A dilute three-dimensional Bose gas with a hard core and two repulsive steps

Spinless bosons fill space, with ħ = mass = 1 and a pair potential v(r) that is infinite for r < 0.2, 25 up to r = 0.6, 16 up to r = 1 and 0 beyond. We bound the ground-state energy per particle, e, in the thermodynamic limit, at the densities n = 0.00001, n = 0.000001, n = 5×10⁻¹⁰ and n = 5×10⁻¹⁹.

Bounds on e are rounded outwards (lower ones down, upper ones up), and the gaps between them come from the printed numbers. Each k² is rounded down.

Solve ∇²f = vf outwards, with sinh(κr)/r and cosh(κr)/r, κ = √v: κ = 5 gives f′/f = 3.520 at r = 0.6 and κ = 4 gives f′/f = 3.042 at r = 1. Matching 1 − a/r gives the scattering length a = 3.042/4.042 = 0.7526. Energies marked * are in units of the dilute limit, 2πna.

Dyson's lemma. If −∇²f + vf = k²f has f > 0 and f′ ≥ 0 up to R, then integrating along rays in the other particles' Voronoi cells gives H ≥ k²X/2, where X counts the particles with a neighbour within R. The others form a packing, so their share is at most √2/(nR³) (Hales), and e ≥ k²(1 − share)/2.

From above, take such an f with f′(b) just above 0, scaled to 1 from b on. Its product over pairs has e = (n/2)∫g(v − ½∇²ln f) (Jackson–Feenberg). The bracket is nonnegative, and as f ≤ 1 the pair distribution obeys g ≤ f²/(1 − h)², with h = n∫(1 − f²). So e ≤ e₂/(1 − h)², where e₂ = (n/2)∫(f′² + vf²).

Quantity | n = 0.00001 | n = 0.000001 | n = 5×10⁻¹⁰ | n = 5×10⁻¹⁹
na³ | 4.26×10⁻⁶ | 4.26×10⁻⁷ | 2.13×10⁻¹⁰ | 2.13×10⁻¹⁹
R | 66 | 140 | 1900 | 1.9×10⁶
k² | 0.00000801 | 8.3×10⁻⁷ | 3.29×10⁻¹⁰ | 3.29×10⁻¹⁹
packed share | 0.492 | 0.515 | 0.4124 | 0.4124
e* ≥ | 0.0430 | 0.0425 | 0.0408 | 0.0408
b | 20 | 50 | 600 | 600000
h | 0.00772 | 0.00478 | 0.000342 | 3.42×10⁻⁷
e₂* | 1.04695 | 1.0183 | 1.0015 | 1.0000
e* ≤ | 1.0634 | 1.0282 | 1.0022 | 1.0001

Cells (Lieb–Yngvason). In Neumann cells of side ℓ, keep a share η of the kinetic energy, with gap Δ = ηπ²/(2ℓ²), and turn the rest into UX, with U = (1 − η)k²/2. In the constant state |0⟩ of p particles, let q be the chance that a pair is within R, and q₀ ≤ 1 its value without walls. Then ⟨X⟩ ≥ x = p(q/q₀)(1 − (1 − q₀)^(p−1)), and counting pairs gives ⟨X²⟩/⟨X⟩ ≤ w = min(p, p(p − 1)q[2 + (p − 2)(4q₀ + (p − 3)q)]/x). Since X ≥ X|0⟩⟨0|X/⟨X⟩, the cell's energy Eₚ is at least the smaller root of E² − (Δ + Uw)E + ΔUx, and E₁ = 0. If Eₚ ≥ μp − c up to a p at which Eₚ ≥ μp, superadditivity extends that to all p, and e ≥ μ − c/(nℓ³). The tables show a few p, and their x, w and Eₚ* use unrounded inputs.

n = 0.00001: ℓ = 67, R = 22, k² = 0.000225 and η = 0.44 give Δ* = 10.2, U* = 1.33 and q = 0.09941. Take μ* = 0.3468.
p | 2 | 6 | 10
x | 0.1988 | 2.220 | 5.123
w | 2.000 | 6.000 | 10.00
Eₚ* | 0.2137 | 1.847 | 3.478
Eₚ* − μ*p | −0.4799 | −0.2338 | 0.01
The worst of all p ≤ 10 is p = 2, so e* ≥ 0.3468 − 0.4799/3.00763, which certifies 0.187.

n = 0.000001: ℓ = 140, R = 45, k² = 0.0000255 and η = 0.27 give Δ* = 14.4, U* = 1.97 and q = 0.09411. Take μ* = 0.4843.
p | 2 | 6 | 10
x | 0.1882 | 2.140 | 5.008
w | 2.000 | 6.000 | 10.00
Eₚ* | 0.2956 | 2.563 | 4.852
Eₚ* − μ*p | −0.673 | −0.3428 | 0.009
The worst of all p ≤ 10 is p = 2, so e* ≥ 0.4843 − 0.673/2.744, which certifies 0.239.

n = 5×10⁻¹⁰: ℓ = 2600, R = 400, k² = 3.53×10⁻⁸ and η = 0.22 give Δ* = 67.9, U* = 5.82 and q = 0.01275. Take μ* = 0.8966.
p | 2 | 4 | 9 | 17 | 25
x | 0.02550 | 0.1507 | 0.8704 | 3.098 | 6.446
w | 2.000 | 2.181 | 3.124 | 6.260 | 11.69
Eₚ* | 0.1269 | 0.7460 | 4.202 | 13.48 | 22.45
Eₚ* − μ*p | −1.6663 | −2.8404 | −3.8674 | −1.7622 | 0.035
The worst of all p ≤ 25 is p = 9, so e* ≥ 0.8966 − 3.8674/8.788, which certifies 0.456.

n = 5×10⁻¹⁹: ℓ = 5.8×10⁶, R = 240000, k² = 1.63×10⁻¹⁶ and η = 0.035 give Δ* = 2170, U* = 33.3 and q = 0.0002832. Take μ* = 1.730.
p | 2 | 49 | 98 | 250 | 402
x | 0.0005663 | 0.6614 | 2.654 | 16.99 | 43.04
w | 2.000 | 2.687 | 4.764 | 20.37 | 50.55
Eₚ* | 0.01828 | 21.33 | 85.40 | 529.1 | 1150
Eₚ* − μ*p | −3.44172 | −63.44 | −84.14 | 96.6 | 454.54
The worst of all p ≤ 402 is p = 98, so e* ≥ 1.730 − 84.14/97.556, which certifies 0.867.

Result | n = 0.00001 | n = 0.000001 | n = 5×10⁻¹⁰ | n = 5×10⁻¹⁹
e* ≥, cells reoptimized for Temple's Ux(Δ − Uw)/(Δ − Ux) | 0.163 | 0.208 | 0.435 | 0.866
best gap/upper bound | 82% | 77% | 55% | 13%